Casimir bounds for Cr₄V₃ as a wheel of 6 with spokes to alternate sites

Sites 1, 3, 5 are V⁴⁺ (s = 1/2); sites 2, 4, 6, 7 are Cr³⁺ (s = 3/2). H = Σ J Sᵢ·Sⱼ over 9 bonds (model values, cm⁻¹):
J = 30 on 1–2, 1–6, 2–3, 3–4, 4–5, 5–6
J = 20 on 1–7, 3–7, 5–7
Bound E₀, the lowest of its 2048 energies, by splitting H into solvable pieces.

Bounds are rounded outwards (lower ones down, upper ones up). Gaps, the slack and its shares come from the printed numbers.

If H is a sum of pieces, E₀ is at least the sum of their lowest eigenvalues. S(A) sums the spins on the sites A, so S(A)² = Σ s(s+1) + 2Σ Sᵢ·Sⱼ. Two such spins of sizes a and b, coupled to c (written a ⊗ b → c), have S(A)·S(B) = [c(c+1) − a(a+1) − b(b+1)]/2. Images are under the 6 symmetries generated by (2 6)(3 5) and (1 3)(4 6).

Minimizing each bond, E₀ ≥ −6×30×(1/2)×(3/2 + 1) − 3×20×(1/2)×(3/2 + 1) = −300. That would need S₁·S(2,6,7) = −3×1.25 = −3.75, below its minimum −2.75.

A star is a site with some of its neighbours. A linear program shares the couplings among stars:
  20 S₁·S(2,6,7) ≥ −20×(1/2)×(9/2 + 1) = −55; likewise S₃·S(2,4,7) and S₅·S(4,6,7)
  10 S₁·S(2,6) ≥ −10×(1/2)×(3 + 1) = −20; likewise S₃·S(2,4) and S₅·S(4,6)
Pairs in several pieces get their full J: 20 + 10 = 30 on 1–2 (and pairs equivalent by symmetry). So E₀ ≥ −3×55 − 3×20 = −225. Bicliques such as S(1,3)·S(2,7) gain nothing.

Any state's mean energy bounds E₀ from above. A collinear state with 2, 4, 6, 7 down satisfies every bond and gives −6×22.5 − 3×15 = −180. In a coupled state Sᵢ acts as gᵢS(A) (projection theorem), with g = 1 at first. Joining A to B adds the energy K times the product S(A)·S(B), where K = Σ J gᵢgⱼ over the bonds between them:
  Align S(2,6,7) to 9/2: g = 1/3.
  Align S(3,5) to 1: g = 1/2.
  S₁ with S(2,6,7), 1/2 ⊗ 9/2 → 4: product (20 − 0.75 − 24.75)/2 = −2.75, K = 2×30×(1/3) + 20×(1/3) = 80/3, energy −220/3; g scales by (0.75 − 2.75)/20 = −1/10 and 11/10.
  S(1,2,6,7) with S₄, 4 ⊗ 3/2 → 11/2: product (35.75 − 20 − 3.75)/2 = 6, K = 0, energy 0; g scales by (20 + 6)/35.75 = 8/11 and 3/11.
  S(1,2,4,6,7) with S(3,5), 11/2 ⊗ 1 → 9/2: product (24.75 − 35.75 − 2)/2 = −6.5, K = 2×30×(4/15)×(1/2) + 2×30×(3/11)×(1/2) + 2×20×(4/15)×(1/2) = 710/33, energy −4615/33.
So E₀ ≤ −220/3 − 4615/33 = −2345/11, with S = 9/2.

method | certified E₀ | relative gap to −219.73
9 bonds | ≥ −300.00 | 37%
+ 19 stars | ≥ −225.00 | 2.4%
+ 3 bicliques | ≥ −225.00 | 2.4%
+ mixtures of S(A)², S(B)², S(A)·S(B) (<0.1 s) | ≥ −225.00 | 2.4%
SDP, ⟨O†O⟩ ≥ 0 for O linear in the spins (6 moments, <0.1 s) | ≥ −402.50 | 83%
SDP, O quadratic (43 moments, <0.1 s) | ≥ −219.96 | 0.10%
collinear | ≤ −180.00 | 18%
coupled | ≤ −213.18 | 3.0%
diagonalization (blocks ≤ 78, <0.1 s) | −219.74 to −219.73 | 0

Uncertified ⟨Sᵢ·Sⱼ⟩, averaged over images, in the ground state (coupled state in brackets): −0.94 (−0.89) on 1–2, −0.83 (−0.88) on 1–7. The last split's slack, −219.73 + 225 = 5.27, divides among its pieces by how far their means in that state (from unrounded correlations) exceed their minima:
piece | mean | minimum | share with images
10 S₁·S(2,6) | −18.875 | −20 | 64%
20 S₁·S(2,6,7) | −54.37 | −55 | 36%

Diagonalization finds S = 9/2 for the ground state. It puts other total spins, led by 7/2, above −193.77, so at least 25.96 cm⁻¹ higher.